Temple and Schur bounds for Fe₄ as a sulfide-bridged cubane

Sites 1, 3, 4 are Fe²⁺ (s = 2); site 2 is Fe³⁺ (s = 5/2). H = Σ J Sᵢ·Sⱼ over 6 bonds (model values, cm⁻¹):
J = 150 on 1–2, 2–3
J = 100 on 2–4
J = 50 on 1–3, 1–4
J = 40 on 3–4
Bound E(S), the lowest energy of total spin S, and find the ground state's spin.

Bounds are rounded outwards (lower ones down, upper ones up), and the squared elements w and the terms of Schur's sum are rounded up. Errors and differences come from the printed numbers.

With S(…) summing spins, H is H₀ = 40 S₃·S₄ + 50 S₁·S(3,4) + 150 S(1,3,4)·S₂ plus V = −50 S₂·S₄. If S(3,4) and S(1,3,4) have spins a and b, H₀ has Kambe's levels ε = −5 a(a+1) − 50 b(b+1) + 75 S(S+1) − 1046.25. Also −50 S₂·S₄ ≥ −50×(5/2)×2 = −250.

By Weyl, a sector's nth level is at least its nth ε − 250; ρ is this bound for n = 2. Its first Kambe state has ⟨H⟩ = η ≥ E, where each bond of V adds J × projection factors × the dot product of the groups it joins. V's squared elements w to other states follow from 6j symbols, and only nonzero ones are listed. Temple gives E ≥ η − Σw/(ρ − η) if η < ρ. The Schur complement gives E ≥ L if L < ρ and Σ w/(ε − 250 − L) ≤ η − L.

S = 7/2, 18 multiplets: (a, b) = (4, 6) at ε = −2065, (4, 5) at −1465, (3, 5) at −1425, (4, 4) at −965, …
  η = −2065 − 50×(1/3)×(−35/2) = −5320/3, between −1773.34 and −1773.33, and ρ = −1715.
  To (4, 5) at −1465: w = 50²×455/792 < 1437
  To (3, 5) at −1425: w = 50²×455/264 < 4309
  Temple: E ≥ −1773.34 − 5746/58.33 ≥ −1871.9.
  Schur: L = −1817.6 works, as 1437/102.6 + 4309/142.6 ≤ 14.01 + 30.22 = 44.23 ≤ 44.26.

S = 5/2, 18 multiplets: (a, b) = (4, 5) at ε = −1990, (3, 5) at −1950, (4, 4) at −1490, (3, 4) at −1450, …
  η = −1990 − 50×(11/30)×(−15) = −1715, and ρ = −2200.
  To (3, 5) at −1950: w = 50²×3/4 = 1875
  To (4, 4) at −1490: w = 50²×7/8 = 2187.5
  To (3, 4) at −1450: w = 50²×11/8 = 3437.5
  Temple fails, as η ≥ ρ.
  Schur: L = −2204 works, as 1875/4 + 2187.5/464 + 3437.5/504 ≤ 468.75 + 4.72 + 6.83 = 480.3 ≤ 489.

S = 3/2, 15 multiplets: (a, b) = (4, 4) at ε = −1865, (3, 4) at −1825, (2, 4) at −1795, (4, 3) at −1465, …
  η = −1865 − 50×(17/40)×(−25/2) = −1599.375, and ρ = −2075.
  To (3, 4) at −1825: w = 50²×2475/1792 < 3453
  To (4, 3) at −1465: w = 50²×1485/1792 < 2072
  To (3, 3) at −1425: w = 50²×12375/12544 < 2467
  Temple fails, as η ≥ ρ.
  Schur: L = −2082.4 works, as 3453/7.4 + 2072/367.4 + 2467/407.4 ≤ 466.63 + 5.64 + 6.06 = 478.33 ≤ 483.025.

S = 1/2, 9 multiplets: (a, b) = (4, 3) at ε = −1690, (3, 3) at −1650, (2, 3) at −1620, (1, 3) at −1600, …
  η = −1690 − 50×(13/24)×(−10) = −8515/6, between −1419.17 and −1419.16, and ρ = −1900.
  To (3, 3) at −1650: w = 50²×625/336 < 4651
  To (4, 2) at −1390: w = 50²×25/72 < 868.1
  To (3, 2) at −1350: w = 50²×25/56 < 1117
  Temple fails, as η ≥ ρ.
  Schur: L = −1909.7 works, as 4651/9.7 + 868.1/269.7 + 1117/309.7 ≤ 479.49 + 3.22 + 3.61 = 486.32 ≤ 490.53.

Diagonalization certifies −1785.2367 ≤ E(7/2) ≤ −1785.2366. Errors from that upper end, relative to η − E ≈ −1773.33 + 1785.2366 = 11.9066, with Schur and Ritz keeping the lowest Kambe states exactly:
  Weyl: ≥ −2315 (4449%)
  Temple: ≥ −1871.9 (728%)
  1 state: ≥ −1817.6 (272%), ≤ −1773.33 (100%)
  2 states: ≥ −1810.7 (214%), ≤ −1776.0 (78%)
  3 states: ≥ −1785.46 (1.9%), ≤ −1784.76 (4.0%)
  5 states: ≥ −1785.37 (1.1%), ≤ −1784.96 (2.3%)
  9 states: ≥ −1785.2380 (0.012%), ≤ −1785.2313 (0.045%)
Second-order perturbation theory, −1773.33 − 1437/600 − 4309/640 ≈ −1782.5, is too high by 23% of η − E.

For other spins Weyl gives E(9/2) ≥ −1640 from (4, 6), E(11/2) ≥ −815 from (4, 6), E(13/2) ≥ 160 from (4, 6), and no less for the rest. That leaves S = 1/2, 3/2, 5/2 and 7/2 open. With every sector diagonalized, E(5/2) ≤ −1785.38 and any other spin has E ≥ −1785.2367, so 5/2 is lowest, by at least 0.1433 cm⁻¹.